14 s and d bosons between the U(5), O(6) and SU(3) limits: the lowest L = 6 level

In the interacting boson model of a nucleus, 14 bosons occupy one s and five d states. With n_d the number of d bosons, d̃_m = (−1)^m d_(−m) and T_k = [d† × d̃] coupled to rank k,
H = −Q·Q − T₄·T₄, Q = d†s + s†d̃ − 0.6 (√7/2) T₂,
in units of the quadrupole strength. Bound E, the lowest energy with angular momentum L = 6.

Bounds are rounded outwards (lower ones down, upper ones up), and gaps come from the printed numbers. In the pair matrices, diagonal elements are rounded down, and the others away from zero.

Q = 0.4 Q′ + 0.6 Q″ mixes generators of O(6) and SU(3), so Q·Q = 0.4 Q′·Q′ + 0.6 Q″·Q″ − 0.42 T₂·T₂. In the labels σ of O(6) and τ of O(5), Q′·Q′ = σ(σ + 4) − τ(τ + 3), while Q″·Q″ = C/2 − 3L(L + 1)/8 with the SU(3) Casimir C = λ² + μ² + λμ + 3λ + 3μ, and T₂·T₂ = [4n_d(n_d + 5) − 4τ(τ + 3) + L(L + 1)]/14. Also T₄·T₄ = 18n_d(n_d + 5)/35 − [3τ(τ + 3) + L(L + 1)]/14. So at L = 6, H = f − 0.4 σ(σ + 4) − 0.3 C, with f = −(69/35) n_d − (69/175) n_d² + (173/350) τ(τ + 3) + 13.71, and E is at least the sum of the parts' minima. This L allows τ = 3, 4, 5, 6, 7, … with n_d = τ, τ + 2, …, and f is least at n_d = 14, τ = 4. With σ ≤ 14 and C ≤ 28·31 (at λ = 28, μ = 0), E ≥ −77.33 − 100.8 − 260.4 ≥ −438.53. The first two parts both conserve τ, and together are tridiagonal in n_d, since σ(σ + 4) = 14·18 − P†P with P = d̃·d̃ − s². At τ = 3 the diagonal is (−30559/700, −8443/140, −51599/700, −58711/700, −63551/700, −66119/700) and the off-diagonal −0.4·(√2420, √3744, √3780, √2720, √1140), with no eigenvalue below −120.27. Next, τ = 4 has none below −117.55, τ = 5 none below −114.32 and τ = 6 none below −110.69, nor do the remaining τ. So E ≥ −120.27 − 260.4 ≥ −380.67.

H is also a sum over 91 pairs, once one-body terms are shared among 13 partners. On the pair states (s², d²) of spin 0, (sd, d²) of spin 2 and d² of spin 4, the pair Hamiltonian, rounded so that its lowest eigenvalues can only fall, is [−0.7693, −4.4722; −4.4722, −5.3877], [−2.6485, 2.245; 2.245, −1.2863] and −0.9163, with lowest eigenvalues ≥ −8.1117, −4.3135 and −0.9163. So E ≥ 91·(−8.1117) ≥ −738.17. Fixing ⟨L·L⟩ = 42 gives −436.95. That optimum is no state, since its unrounded moments give ⟨|d†s − s†d̃|²⟩ ≈ −211 and ⟨T₃·T₃⟩ ≈ −51.

Squares of one-body operators can't be negative, so they can be subtracted from H first, as can any multiple of L·L − 42, which vanishes in this sector. The best choice, rounded, is O₁†·O₁ + 0.247 T₃·T₃ + 0.3754 (L·L − 42), with O₁ = −0.391 d†s + 0.474 s†d̃ + 0.04 (√7/2) T₂. The pair matrices become [−0.7136, −3.6433; −3.6433, −0.4584], [−3.129, 2.2388; 2.2388, 0.3106] and −4.232, with lowest eigenvalues ≥ −4.2316, −4.2324 and −4.232. So E ≥ 91·(−4.2324) ≥ −385.15. Unrounded, the bound is −385.11. Reoptimized, it falls to −391.01 without the squares of rank 2 and −385.76 without T₃·T₃, while any other one kind can be left out to these digits.

The lowest L = 6 states of the three symmetry limits, and diagonalization (433 states), give upper bounds. The relaxations' moments are uncertified.
source | bound on E | ⟨n_d⟩ | ⟨n_d²⟩ | ⟨Q·Q⟩ | ⟨T₄·T₄⟩
U(5) vibrator | ≤ −132.45 | 3.00 | 9.00 | 126.97 | 5.49
O(6) γ-soft rotor | ≤ −282.09 | 6.67 | 47.76 | 247.25 | 34.85
SU(3) rotor | ≤ −376.13 | 9.25 | 88.58 | 316.80 | 59.33
diagonalization | ≤ −376.49 | 9.33 | 90.22 | 315.76 | 60.73
with squares (40 ms) | ≥ −385.11 | 9.31 | 93.63 | 317.82 | 67.29
pairs and L·L (20 ms) | ≥ −436.95 | 9.60 | 134.43 | 325.93 | 111.02
So −380.67 ≤ E ≤ −376.49, with the lower bound from the tridiagonal matrices. Relative to the quadrupole energy 315.76, the gaps are 20% for the separate Casimirs, 1.3% for the tridiagonal bound, 19% for pairs with ⟨L·L⟩ fixed and 2.7% with squares.

Two lower bounds and the upper bound, for even L up to 8:
L | tridiagonal | with squares | E ≤
0 | −399.43 | −400.80 | −394.56
2 | −396.33 | −398.57 | −391.96
4 | −390.08 | −393.35 | −385.92
6 | −380.67 | −385.11 | −376.49
8 | −368.16 | −373.81 | −363.74
E(2) − E(0) lies between −1.77 and 7.47, so these bounds don't order the two.